Keeping one direction of a positive remainder for a well between two plateaus

(a) A particle on the line has H = −d²/dx² + V with V = 4 tanh⁴x + (1/2) tanh x (ħ²/2m = 1). E₀ is its lowest energy. Compare V with a solvable potential, then improve that bound by the Cauchy–Schwarz inequality.
(b) As in (a), with V = 12 tanh⁴x + (1/2) tanh x.

Bounds are rounded outwards (lower ones down, upper ones up). Percentages come from the rounded numbers as printed.

(a) Put t = tanh x ∈ (−1, 1), so that t′ = 1 − t² and V = 4t⁴ + t/2, which tends to 7/2 on the left and 9/2 on the right.

With the Rosen–Morse potential V₀ = 15t²/4, H₀ has levels eₙ = 15/4 − (3/2 − n)² while 3/2 − n > 0, and a continuum from 15/4. It has φ = (sech x)^(3/2) at energy e₀ = 3/2 and a gap Δ = 2 above it. The remainder P = V − V₀ + 5/4 is nonnegative,
  V − V₀ + 5/4 = 4t⁴ − 15t²/4 + t/2 + 5/4 = 4(t² − 1/2)² + (1/4)(t + 1)² ≥ 0
and dropping it gives E₀ ≥ 3/2 − 5/4 = 1/4.

Keep instead P ≥ |Pφ⟩⟨Pφ|/⟨P⟩ and H₀ ≥ e₀ + Δ(1 − |φ⟩⟨φ|). Their sum exceeds e₀ by at least the lower eigenvalue δ of a 2 × 2 matrix on the span of φ and Pφ, with trace Δ + ⟨P²⟩/⟨P⟩ and determinant Δ⟨P⟩. Averaging over the normalized φ², (n + 3)⟨tⁿ⁺¹⟩ = n⟨tⁿ⁻¹⟩, so ⟨t⟩ = 0, ⟨t²⟩ = 1/4, ⟨t³⟩ = 0, ⟨t⁴⟩ = 1/8, ⟨t⁵⟩ = 0, ⟨t⁶⟩ = 5/64 and ⟨t⁸⟩ = 7/128. Then
  ⟨P⟩ = ⟨4t⁴ − 15t²/4 + t/2 + 5/4⟩ = 1/2 − 15/16 + 5/4 = 13/16
  ⟨P²⟩ = ⟨16t⁸ − 30t⁶ + 4t⁵ + 385t⁴/16 − 15t³/4 − 73t²/8 + 5t/4 + 25/16⟩ = 7/8 − 75/32 + 385/128 − 73/32 + 25/16 = 105/128
  trace = 2 + (105/128)/(13/16) = 313/104 and determinant = 13/8
so E₀ ≥ 1/4 + δ = 1/4 + 313/208 − √((313/208)² − 13/8) > 0.955. From above, φ itself gives E₀ ≤ 1/4 + 13/16 = 17/16 < 1.063.

Take ψ = φ = e^(−x/4) (sech x)^(3/2), so that ψ′/φ = −3t/2 − 1/4. Averaging over the normalized φ², (n + 3)⟨tⁿ⁺¹⟩ = n⟨tⁿ⁻¹⟩ − (1/2)⟨tⁿ⟩, so ⟨t⟩ = −1/6, ⟨t²⟩ = 13/48 and ⟨t⁴⟩ = 55/384. Then
  kinetic = ⟨9t²/4 + 3t/4 + 1/16⟩ = 39/64 − 1/8 + 1/16 = 35/64
  potential = ⟨4t⁴ + t/2⟩ = 55/96 − 1/12 = 47/96
and E₀ ≤ 35/64 + 47/96 = 199/192 < 1.037.

So 0.955 ≤ E₀ ≤ 1.037, a gap of 7.2% of the zero-point energy (1.14). Numerically (uncertified) E₀ ≈ 1.0222. On the same scale the lower bounds 0.250 and 0.955 miss it by 68% and 5.9%, and the upper bounds 1.063 and 1.037 by 3.6% and 1.3%. The projection recovers 91% of what dropping P lost.

(b) Put t = tanh x ∈ (−1, 1), so that t′ = 1 − t² and V = 12t⁴ + t/2, which tends to 23/2 on the left and 25/2 on the right.

With the Rosen–Morse potential V₀ = 35t²/4, H₀ has levels eₙ = 35/4 − (5/2 − n)² while 5/2 − n > 0, and a continuum from 35/4. It has φ = (sech x)^(5/2) at energy e₀ = 5/2 and a gap Δ = 4 above it. The remainder P = V − V₀ + 31/16 is nonnegative,
  V − V₀ + 31/16 = 12t⁴ − 35t²/4 + t/2 + 31/16 = 12(t² − 3/8)² + (1/4)(t + 1)² ≥ 0
and dropping it gives E₀ ≥ 5/2 − 31/16 = 9/16.

Averaging over the normalized φ², (n + 5)⟨tⁿ⁺¹⟩ = n⟨tⁿ⁻¹⟩, so ⟨t⟩ = 0, ⟨t²⟩ = 1/6, ⟨t³⟩ = 0, ⟨t⁴⟩ = 1/16, ⟨t⁵⟩ = 0, ⟨t⁶⟩ = 1/32 and ⟨t⁸⟩ = 7/384. Then
  ⟨P⟩ = ⟨12t⁴ − 35t²/4 + t/2 + 31/16⟩ = 3/4 − 35/24 + 31/16 = 59/48
  ⟨P²⟩ = ⟨144t⁸ − 210t⁶ + 12t⁵ + 1969t⁴/16 − 35t³/4 − 1077t²/32 + 31t/16 + 961/256⟩ = 21/8 − 105/16 + 1969/256 − 359/64 + 961/256 = 243/128
  trace = 4 + (243/128)/(59/48) = 2617/472 and determinant = 59/12
so E₀ ≥ 9/16 + δ = 9/16 + 2617/944 − √((2617/944)² − 59/12) > 1.670. From above, φ itself gives E₀ ≤ 9/16 + 59/48 = 43/24 < 1.792.

So 1.670 ≤ E₀ ≤ 1.792, a gap of 6.6% of the zero-point energy (1.84). Numerically (uncertified) E₀ ≈ 1.7599. On the same scale the lower bounds 0.562 and 1.670 miss it by 65% and 4.9%, and the upper by 1.7%. The projection recovers 92% of what dropping P lost.